Density-matrix bounds for aminophosphaethyne (H₂NCP) as P–C–N bends, (8e, 6o)

The model geometry is planar C2v, with these bond lengths in Å: C–P 1.56; C–N 1.32; each N–H 1.01. Angles: P–C–N 180°, H1–N–C 121°. From there the angle P–C–N is set to θ = 90°, 105°, 120°, 135°, 150°, 165° and 180°, the two arms turning rigidly in the molecular plane, so that the dihedral H1–N–C–P is 180°. At each point H is the Coulomb Hamiltonian of 8 electrons in the 6 natural orbitals of a ¹A′ CASSCF/cc-pVDZ solution, with 11 inner orbitals (10 a′, 1 a″) kept full. This finite model is defined by its integrals in double precision, and its lower bounds say nothing about the continuum.

Orbitals at 165° (Cs labels; main atomic weights):
1 (a″): π(C–N); N 2p 87%, C 2p 12%
2 (a′): on P; P 3s 45%, P 3p 41%
3 (a″): π(C–P); P 3p 63%, C 2p 34%
4 (a′): in-plane π(C–P); C 2p 49%, P 3p 46%
5 (a′): in-plane π*(C–P); P 3p 53%, C 2p 43%
6 (a″): π*(C–P, C–N); C 2p 52%, P 3p 36%

E(θ) is H's lowest singlet eigenvalue, in millihartree (mEh) from −434.165 hartree. The correlation energy will mean its depth below the restricted Hartree–Fock solution of H that is reached from Φ, the closed-shell determinant of these orbitals with most weight in that state. How do the lower bounds hold up along this path, and do MP2 or coupled cluster fall below them?

Energy bounds are rounded outwards (lower ones down, upper ones up), and MP2, CCSD and CCSD(T) energies towards E. The bounds' gaps, and the percentages that follow, come from the printed numbers.

⟨H⟩ is linear in the one- and two-electron density matrices (the moments), so its minimum under conditions that every state obeys is a lower bound, here certified in interval arithmetic. The minimizing moments are called the optimum. With annihilators a, occupations n = a†a and their total N, ⟨B†B⟩ ≥ 0 for any linear combination B of monomials aa (D), a†a† (Q) or a†a (G). For aaa (T1) or a†aa (T2), the three-electron terms cancel in ⟨B†B + BB†⟩ ≥ 0. The moments are spin-invariant, and obey the sum rules ⟨X(N − 8)⟩ = ⟨XS_z⟩ = 0 for X = 1 or a†a.

Full CI gives the trial state Ψ (¹A′), which is numerically exact, so the gaps below are the lower bounds' own slack.
θ | natural occupations | weight of Φ | correlation energy | E ≤
90° | 2.00 1.98 1.95 1.94 0.07 0.07 | 0.93 | 38.6 | 111.020
105° | 2.00 1.99 1.92 1.85 0.16 0.09 | 0.88 | 68.3 | 38.429
120° | 2.00 1.99 1.93 1.86 0.15 0.08 | 0.89 | 74.6 | −11.742
135° | 2.00 1.99 1.93 1.88 0.12 0.08 | 0.90 | 73.8 | −42.581
150° | 2.00 1.99 1.93 1.90 0.10 0.07 | 0.91 | 71.4 | −60.618
165° | 2.00 1.99 1.93 1.91 0.09 0.07 | 0.92 | 69.1 | −69.846
180° | 2.00 1.99 1.93 1.92 0.09 0.07 | 0.92 | 68.0 | −72.595

Lower bounds, with each gap as a share of the correlation energy:
θ | DQ | DQG | DQG+T1 | DQG+T1+T2
90° | −61.2 (446%) | 105.64 (14%) | 108.76 (5.9%) | 110.909 (0.29%)
105° | −163 (295%) | 31.89 (9.6%) | 35.06 (4.9%) | 38.074 (0.52%)
120° | −205.4 (260%) | −17.68 (8.0%) | −14.96 (4.3%) | −12.269 (0.71%)
135° | −228.2 (252%) | −47.56 (6.7%) | −45.54 (4.0%) | −43.175 (0.80%)
150° | −239.1 (250%) | −64.82 (5.9%) | −63.36 (3.8%) | −61.229 (0.86%)
165° | −242.7 (250%) | −73.44 (5.2%) | −72.39 (3.7%) | −70.461 (0.89%)
180° | −243.1 (251%) | −75.89 (4.8%) | −75.03 (3.6%) | −73.213 (0.91%)
mean seconds | 0.08 | 0.2 | 0.3 | 1.1

Next is the DQG optimum, uncertified. An eigenvalue is the least value of a condition's mean square over B with coefficients of norm 1 (– if above −10⁻⁵).
θ | DQG gap | largest difference from Ψ's occupations | T1 eigenvalue | T2 eigenvalue | gap closed by T1
90° | 5.38 | 0.024 | −0.015 | −0.026 | 58%
105° | 6.539 | 0.018 | −0.016 | −0.023 | 48%
120° | 5.938 | 0.020 | −0.014 | −0.022 | 46%
135° | 4.979 | 0.018 | −0.011 | −0.016 | 41%
150° | 4.202 | 0.015 | −0.0077 | −0.012 | 35%
165° | 3.594 | 0.013 | −0.0063 | −0.0099 | 29%
180° | 3.295 | 0.011 | −0.0059 | −0.0083 | 26%

At 90°, Ψ has the leading weights |222200⟩ 0.931, |221111⟩ 0.031, |202220⟩ 0.011 (digits are occupations of that point's natural orbitals, in order). The DQG optimum violates T2, for example on orbitals 3 [π(C–P)], 4 [on C] and 5 [on P]. Take B₁ = a†₄↓a₅↑a₃↑ and B₂ = a†₃↓a₅↑a₄↑ (braces are anticommutators).
rounded mean of | Ψ | DQG
{B₁†, B₁} = n₃↑(1−n₄↓)n₅↑ + (1−n₃↑)n₄↓(1−n₅↑) = n₄↓ − n₃↑n₄↓ + n₃↑n₅↑ − n₄↓n₅↑ | 0.013 | 0.013
{B₂†, B₂} = (1−n₃↓)n₄↑n₅↑ + n₃↓(1−n₄↑)(1−n₅↑) | 0.011 | 0.000
{B₁†, B₂} = −[n₅↑ + (1−n₅↑)]a†₃↑a†₃↓a₄↓a₄↑ = −a†₃↑a†₃↓a₄↓a₄↑ | −0.010 | −0.013
In the last column B₂ has a mean square of about zero, which by Cauchy–Schwarz leaves no room for such a cross term. For B = B₁ + B₂, ⟨B†B + BB†⟩ = 0.013 + 0.000 − 2×0.013 = −0.013, against 0.004 in Ψ. Alone, this 2×2 block, the better of two tried, gives E ≥ 105.95, closing 5.8% of the gap.

At 105°, where the DQG gap is largest in mEh, Ψ has the leading weights |222200⟩ 0.884, |222020⟩ 0.050, |221111⟩ 0.034. The DQG optimum violates T2, for example on orbitals 3 [π(C–P)], 4 [in-plane π(C–P)] and 6 [π*(C–P, C–N)]. Take B₁ = a†₆↓a₆↑a₃↑ and B₂ = a†₄↓a₄↑a₃↑.
rounded mean of | Ψ | DQG
{B₁†, B₁} = n₃↑n₆↑(1−n₆↓) + (1−n₃↑)(1−n₆↑)n₆↓ = n₆↓ + n₃↑n₆↑ − n₃↑n₆↓ − n₆↑n₆↓ | 0.007 | 0.003
{B₂†, B₂} = n₃↑n₄↑(1−n₄↓) + (1−n₃↑)(1−n₄↑)n₄↓ | 0.005 | −0.001
{B₁†, B₂} = [n₃↑ + (1−n₃↑)]a†₄↓a†₆↑a₆↓a₄↑ = a†₄↓a†₆↑a₆↓a₄↑ | 0.006 | 0.010
The last column's −0.001 for B₂ is already impossible, and the cross term makes it worse. For B = B₁ − B₂, ⟨B†B + BB†⟩ = 0.003 − 0.001 − 2×0.010 = −0.018, against 0.000 in Ψ. Alone, this 2×2 block gives E ≥ 32.90, closing 15% of the gap.

That optimum also violates T1, for example on orbitals 4 [in-plane π(C–P)], 5 [in-plane π*(C–P)] and 6 [π*(C–P, C–N)]. Take B₁ = a₆↓a₅↑a₄↑ and B₂ = a₆↑a₅↑a₄↓.
rounded mean of | Ψ | DQG
{B₁†, B₁} = n₄↑n₅↑n₆↓ + (1−n₄↑)(1−n₅↑)(1−n₆↓) = 1 − n₄↑ − n₅↑ − n₆↓ + n₄↑n₅↑ + n₄↑n₆↓ + n₅↑n₆↓ | 0.007 | 0.004
{B₂†, B₂} = n₄↓n₅↑n₆↑ + (1−n₄↓)(1−n₅↑)(1−n₆↑) | 0.005 | 0.000
{B₁†, B₂} = [n₅↑ + (1−n₅↑)]a†₄↑a†₆↓a₆↑a₄↓ = a†₄↑a†₆↓a₆↑a₄↓ | 0.006 | 0.010
For B = B₁ − B₂, the last column gives ⟨B†B + BB†⟩ = 0.004 + 0.000 − 2×0.010 = −0.016, against 0.000 in Ψ. Alone, this 2×2 block gives E ≥ 32.63, closing 11% of the gap.

At 165°, Ψ has the leading weights |222200⟩ 0.920, |222020⟩ 0.027, |221111⟩ 0.026. The DQG optimum violates T2, for example on orbitals 3 [π(C–P)], 4 [in-plane π(C–P)], 5 [in-plane π*(C–P)] and 6 [π*(C–P, C–N)]. Take B₁ = a†₃↓a₆↑a₄↑ and B₂ = a†₆↓a₆↑a₅↑.
rounded mean of | Ψ | DQG
{B₁†, B₁} = (1−n₃↓)n₄↑n₆↑ + n₃↓(1−n₄↑)(1−n₆↑) = n₃↓ − n₃↓n₄↑ − n₃↓n₆↑ + n₄↑n₆↑ | 0.0446 | 0.0500
{B₂†, B₂} = n₅↑n₆↑(1−n₆↓) + (1−n₅↑)(1−n₆↑)n₆↓ | 0.0065 | 0.0046
{B₁†, B₂} = [n₆↑ + (1−n₆↑)]a†₄↑a†₆↓a₅↑a₃↓ = a†₄↑a†₆↓a₅↑a₃↓ | −0.0168 | −0.0198
In the last column the cross term's size exceeds the Cauchy–Schwarz limit √(0.0500×0.0046) = 0.0152. For B = B₁ + 2B₂, ⟨B†B + BB†⟩ = 0.0500 + 4×0.0046 − 4×0.0198 = −0.0108, against 0.0034 in Ψ. Alone, this 2×2 block gives E ≥ −73.23, closing 5.8% of the gap.

That optimum also violates T1, for example on orbitals 3 [π(C–P)], 4 [in-plane π(C–P)] and 6 [π*(C–P, C–N)]. Take B₁ = a₆↓a₄↑a₃↑ and B₂ = a₆↑a₄↓a₃↑.
rounded mean of | Ψ | DQG
{B₁†, B₁} = n₃↑n₄↑n₆↓ + (1−n₃↑)(1−n₄↑)(1−n₆↓) = 1 − n₃↑ − n₄↑ − n₆↓ + n₃↑n₄↑ + n₃↑n₆↓ + n₄↑n₆↓ | 0.0097 | 0.0057
{B₂†, B₂} = n₃↑n₄↓n₆↑ + (1−n₃↑)(1−n₄↓)(1−n₆↑) | 0.0056 | 0.0039
{B₁†, B₂} = [n₃↑ + (1−n₃↑)]a†₄↑a†₆↓a₆↑a₄↓ = a†₄↑a†₆↓a₆↑a₄↓ | 0.0040 | 0.0061
In the last column the cross term's size exceeds the Cauchy–Schwarz limit √(0.0057×0.0039) = 0.0047. For B = B₁ − B₂, ⟨B†B + BB†⟩ = 0.0057 + 0.0039 − 2×0.0061 = −0.0026, against 0.0073 in Ψ. Alone, this 2×2 block gains next to nothing.

MP2, CCSD (iterated from the CISD amplitudes) and CCSD(T) are floating-point values for the same H, on the restricted Hartree–Fock solution that Φ relaxes to.
θ | HOMO–LUMO gap (hartree) | MP2 | CCSD | CCSD(T)
90° | 0.40 | 129.6 | 112.40 | 111.75
105° | 0.38 | 68.3 | 43.0 | 40.20
120° | 0.40 | 13.6 | −8.9 | −10.69
135° | 0.42 | −22.2 | −40.66 | −41.73
150° | 0.45 | −43.5 | −59.07 | −59.83
165° | 0.47 | −54.7 | −68.45 | −69.09
180° | 0.47 | −58.2 | −71.24 | −71.85
All the values shown lie above the upper bounds, and so above E.

One point's lower bound and another's upper bound enclose E(90°) − E(180°), which the trial energies put at 183.615.
conditions | at least | at most | width over that
DQG | 105.64 − (−72.595) = 178.235 | 111.020 − (−75.89) = 186.91 | 4.7%
DQG+T1 | 108.76 − (−72.595) = 181.355 | 111.020 − (−75.03) = 186.05 | 2.6%
DQG+T1+T2 | 110.909 − (−72.595) = 183.504 | 111.020 − (−73.213) = 184.233 | 0.40%
DQG+T1 proves that 180° is the lowest of these points in this orbital space, whereas DQG cannot rule out 165°.